Barta bounds for the 4dδ level of NeF¹⁸⁺ at R = 2

An electron in ℝ³ has H = −½Δ − 10/r_A − 9/r_B in atomic units, with A and B fixed 2 apart. With ξ = (r_A+r_B)/2 and η = (r_B−r_A)/2, 4dδ is ρ²e^(2iφ)f(ξ)g(η), in cylindrical ρ and φ, where f has one node and g has no node. We enclose its energy E without any integral.

Bounds are rounded outwards (lower ones down, upper ones up). Gaps come from the printed bounds.

For E = −(1/2)p², 2r_Ar_B(H−E) acts on fg as the sum of
X = −(ξ²−1)∂² − 6ξ∂ + p²(ξ²−1) − 38ξ and Y = −(1−η²)∂² + 6η∂ + p²(1−η²) − 2η.
X's second eigenvalue α and Y's lowest β grow with p and cancel at 4dδ, so α + β ≥ 0 at some p proves E ≥ −(1/2)p². Barta's inequality, applied between the nodes, keeps them within the ranges of Xf/f and Yg/g for trial functions with the right numbers of nodes. These ratios have poles unless Xf and Yg vanish at the nodes.

From below, take p = 3.66, t = (ξ−1)/(ξ+1) in [0,1), and f = (ξ+1)^(2.2) e^(−3.66ξ)h(t). Then Xf/f has the term (7.32×5.2 − 38)ξ ≥ 0.064, and the rest is −22.704 − 9.24t − [t(1−t)²h″ + (3 − 12.24t − 5.4t²)h′]/h. Put h = (t−0.227)exp(∫v dt) with v = ℓ + (t−0.227)(−0.04), where ℓ ≈ 0.2091 has the least degree that makes Xf vanish at 0.227. That makes the rest
−10.1428 − 0.2349t + 0.1432t² − 0.1801t³ + 0.0207t⁴ − 0.0016t⁵,
which runs from −10.1428 at t = 0 to −10.3956 at 1. Adding the ξ term's 0.064, α ≥ −10.332.
Put g = exp(∫v dη) with v = 0.57 + 2.05η. Then Yg/g = 13.3956 − 2η − 13.3956η² − (1−η²)(2.3749 + 2.337η + 4.2025η²) + 6η(0.57 + 2.05η)
= 11.0207 − 0.917η − 2.9232η² + 2.337η³ + 4.2025η⁴,
whose turning and end values are 10.8800 at η = −1, 10.4038 at −0.78, 11.0870 at −0.14, 10.3862 at 0.50 and 13.7200 at 1. So β ≥ 10.386, α + β ≥ 0.054, and E ≥ −(1/2)(3.66)² ≥ −6.70. Here and below, coefficients are shown rounded, but each step and value uses the exact ones.

From above, take p = 3.6, and f = (ξ+1)^(2.27) e^(−3.6ξ)h(t). Then Xf/f has the term (7.2×5.27 − 38)ξ ≤ −0.056, and the rest is −23.154 − 9.6929t − [t(1−t)²h″ + (3 − 11.86t − 5.54t²)h′]/h. Put h = (t−0.233)exp(∫v dt) with v = ℓ + (t−0.233)(−0.05), where ℓ ≈ 0.2340 has the least degree that makes Xf vanish at 0.233. That makes the rest
−11.0153 − 0.1733t + 0.1450t² − 0.2390t³ + 0.0296t⁴ − 0.0025t⁵,
which runs from −11.0153 at t = 0 to −11.2555 at 1. Adding the ξ term's −0.056, α ≤ −11.071.
Put g = exp(∫v dη) with v = 1.02 + 1.14η. Then Yg/g = 12.96 − 2η − 12.96η² − (1−η²)(2.1804 + 2.3256η + 1.2996η²) + 6η(1.02 + 1.14η)
= 10.7796 + 1.7944η − 5.2392η² + 2.3256η³ + 1.2996η⁴,
whose turning and end values are 2.7200 at η = −1, 10.9496 at 0.20, 10.5705 at 0.74 and 10.9600 at 1. So β ≤ 10.960, α + β ≤ −0.111, and E ≤ −(1/2)(3.6)² ≤ −6.48.

At p = 3.66, α's floor −10.332 becomes −18.58 with the node 0.227 at 0.217, −12.24 with the node 0.227 at 0.237 and −10.16 without the coefficient −0.04. At p = 3.66, β's floor 10.386 becomes 9.34 without the coefficient 0.57 and −1.42 without the coefficient 2.05. A floor can rise here because the certificate's numbers were rounded. Without (ξ+1)^(2.2), Xf/f would fall like −16.04ξ and give no bound.

Tuning p, the nodes and the polynomials in the two exponents, of the listed degrees in t and η, gives these bounds on E. It starts from a fit to the finite-difference results below. The slack is how far the floors lie under α and β at the true p.
degrees | lower | upper | gap/(−E) | slack under α, β | time
1, 0 | −9.73 | −6.19 | 54% | 0.02, 13 | 0.1 s
1, 1 | −9.15 | −6.37 | 42% | 0.02, 11 | 0.1 s
2, 2 | −6.65 | −6.51 | 2.1% | 0.003, 0.4 | 0.1 s
2, 3 | −6.609 | −6.558 | 0.77% | 0.003, 0.1 | 0.2 s
3, 4 | −6.600 | −6.578 | 0.33% | 1×10⁻⁵, 0.08 | 0.2 s
4, 6 | −6.5893 | −6.5864 | 0.044% | 1×10⁻⁶, 0.009 | 0.3 s
5, 8 | −6.58800 | −6.58764 | 0.0055% | <10⁻⁶, 0.001 | 0.3 s

Finite differences, uncertified, give E ≈ −6.58783 and α = −β ≈ −10.62, with f vanishing at t ≈ 0.230. At degree 2, the best Yg/g touches its floor at −0.78 (weight 0.14) and 0.50 (weight 0.86), the weights being the Lagrange multipliers of the search for the highest floor. As a distribution these have ⟨η⟩ = 0.32 and ⟨η²⟩ = 0.30, against the true 0.23 and 0.24.